A Delsarte–Yudin test of the axes through the 3-element subsets of 6 objects as a ground state of (1 − r²)² on ℝP⁴

N = 10 undirected axes in ℝ⁵ act as classical particles. Two at an angle θ have the distance r = sin θ. The energy E sums (1 − r²)² over all 45 pairs, and E₀ is its minimum. The candidate is the axes through the vectors in ℝ⁶ with 3 entries 3 and 3 entries −3, normalized, in the hyperplane of zero sum.

Bounds are rounded outwards (lower ones down, upper ones up).

Each has squared length 54. Moving j of the positive entries, in C(3, j) C(3, j) ways, lowers the dot product by 36j, so the inner product of the unit vectors is 1 − (2/3)j. Opposite points share an axis, so the counts at ± each inner product are added and halved.

With t = cos²θ, a pair has f(t) = t². The zonal polynomials of ℝP⁴ are P₁ = (5t − 1)/4, P₂ = (21t² − 14t + 1)/8, P₃ = (429t³ − 495t² + 135t − 5)/64, … Decimals are calculated from unrounded values, and then rounded.
t | partners n | f | P₁ | P₂ | P₃
1/9 | 9 | 1/81 | −1/9 | −1/27 | 17/243
So E/N = ½ Σ n f = 1/18. The candidate's structure factors S_k = 1 + Σ n P_k are S₁ = 0, S₂ = 2/3, S₃ = 44/27, so it's a 1-design. Any configuration's S_k are sums of squares, and for h = Σ c_k P_k,
2E/N = 10c₀ − h(1) + Σ n (f − h) + Σ_(k≥1) c_k S_k.
A bound needs h ≤ f and c₁, c₂, … ≥ 0.

Equality needs h to touch f at the candidate's value of t, tangentially. That takes degree 1, which the design's strength covers. At t = 1/9, f = 1/81 and f′ = 2/9, so the tangent is h = 13/405 + (8/45) P₁. The slack f − h = (t − 1/9)² is nonnegative on [0, 1).

Hence E₀/N ≥ (10c₀ − h(1))/2 = (10 × 13/405 − 17/81)/2. Both slack sums vanish exactly on the candidate, so it is a ground state, and 0.0555555 ≤ E₀/N ≤ 0.0555556. Newton's products have no negative coefficient on P₁, P₂, …, so the proof works for every f with nonnegative derivatives: the candidate is universally optimal in Cohn and Kumar's sense.